Partition function of an Ising spin glass on a sawtooth ring of 7 triangles

Spins σ = ±1 on sites a to n have H = −ΣJσσ′ over 21 bonds.
J = 1: ab, ac, am, cd, ce, de, ef, eg, fg, gh, gi, hi, ij, ik, km, lm, mn
J = −1: an, bc, jk, kl
Bound ln Z at kT = 2.

Bounds are rounded outwards (lower ones down, upper ones up), and the gaps between them come from the printed numbers.

As a trial state, keep only the tree am, an, bc, cd, ce, eg, fg, gi, hi, ik, jk, kl, km. Correlations multiply along it, with t = tanh(1/2) = 0.4621, so the other bonds' J⟨σσ⟩ are: ab via mkigec, −t⁷; ac via mkige, t⁶; de via c, t²; ef via g, t²; gh via i, t²; ij via k, −t²; lm via k, −t²; mn via a, −t². Gibbs–Bogoliubov adds (t⁶ − t⁷)/T to 14 ln 2 + 13 ln cosh(1/2), so ln Z ≥ 11.268. Retuning the tree's correlations gives 11.534, with gi moving most, to 0.69.

If a random tree contains each bond with probability ρ, then H is the mean of tree models with couplings J/ρ, and convexity bounds ln Z from above. With the two trees
am, an, bc, cd, ce, eg, fg, gh, gi, ik, jk, km, lm
ab, ac, am, de, ef, fg, gh, hi, ij, jk, kl, km, mn
equally likely, ln Z ≤ 14 ln 2 + 8 ln cosh(1) + 5 ln cosh(1/2) ≤ 13.775. Over all 10,206 spanning trees, ρ is the effective resistance: 4/7 on ac, am, ce, eg, gi, ik, km; 9/14 on ab, an, bc, cd, de, ef, fg, gh, hi, ij, jk, kl, lm, mn. That gives 13.558.

Any n sites can hold Σρ ≤ n − 1, and within that limit the best ρ evens out |J|/ρ. The densest part is the whole graph, with Σ|J| = 21 for 13 tree bonds. So ln Z ≤ 14 ln 2 + 13 ln cosh(21/26) ≤ 13.551, whatever the signs.

Splitting Z by the relative signs of some spins merges them into one, which feels the sum of their fields. Each line bounds one branch's ln Z with its own best ρ, after any constant ΣJσσ′/T among the merged spins.
a = b: field m − n; 1/2 + 13 ln 2 + 12 ln cosh(3/4) ≤ 12.6102
a = −b: field 2c + m − n; −1/2 + 13 ln 2 + ln cosh(1) + 11 ln cosh(9/11) ≤ 12.2768
a = b = n: field 2m; 12 ln 2 + ln cosh(1) + 10 ln cosh(3/4) ≤ 11.3343
a = b = −n: field 0; 1 + 12 ln 2 + 10 ln cosh(3/4) ≤ 11.9005
a = −b = n: field 2c + 2m; −1 + 12 ln 2 + 2 ln cosh(1) + 9 ln cosh(5/6) ≤ 11.0041
a = −b = −n: field 2c; 12 ln 2 + ln cosh(1) + 10 ln cosh(3/4) ≤ 11.3343
a = b = n = c: field d + e + 2m; 11 ln 2 + ln cosh(1) + 9 ln cosh(5/6) ≤ 10.8772
a = b = n = −c: field −d − e + 2m; 11 ln 2 + ln cosh(1) + 9 ln cosh(5/6) ≤ 10.8772
a = b = −n = c: field d + e; 1 + 11 ln 2 + 10 ln cosh(3/4) ≤ 11.2073
a = b = −n = −c: field −d − e; 1 + 11 ln 2 + 10 ln cosh(3/4) ≤ 11.2073
a = −b = n = c: field d + e + 2m; 11 ln 2 + ln cosh(1) + 9 ln cosh(5/6) ≤ 10.8772
a = −b = n = −c: field −d − e + 2m; −2 + 11 ln 2 + ln cosh(1) + 9 ln cosh(5/6) ≤ 8.8772
a = −b = −n = c: field d + e; 1 + 11 ln 2 + 10 ln cosh(3/4) ≤ 11.2073
a = −b = −n = −c: field −d − e; −1 + 11 ln 2 + 10 ln cosh(3/4) ≤ 9.2073
The table sums Z over these branches and those of further splits, giving each its own retuned tree for the lower bound. The spins are picked greedily for the upper bound, in an untimed search. Gaps are relative to ln Z − 14 ln 2, which by enumeration is 2.391.
spins merged | ln Z ≥ | ln Z ≤ | gap | time
ab | 11.654 | 13.151 | 63% | 0.1 s
abn | 11.755 | 12.834 | 45% | 0.1 s
abnc | 11.750 | 12.892 | 48% | 0.4 s
abncd | 11.802 | 12.815 | 42% | 0.6 s
abncde | 11.804 | 12.832 | 43% | 1 s
abncdef | 11.856 | 12.756 | 38% | 2 s
abncdefg | 11.860 | 12.774 | 38% | 4 s

Of seven rings of 3 bonds, abc, amn, ijk and klm are frustrated. Enumeration gives the levels −13 (×82), −9 (×830), −5 (×3234), −1 (×5566), … and ln Z = 12.095. Bethe's choice ρ = 1 gives 12.226. At other temperatures, without branching, ln Z is bounded as follows.
T | tree ≥ | exact | reweighted ≤
8 | 9.80 | 9.87 | 9.97
4 | 10.12 | 10.34 | 10.74
1 | 16.61 | 17.59 | 22.20
1/2 | 28.85 | 30.41 | 42.72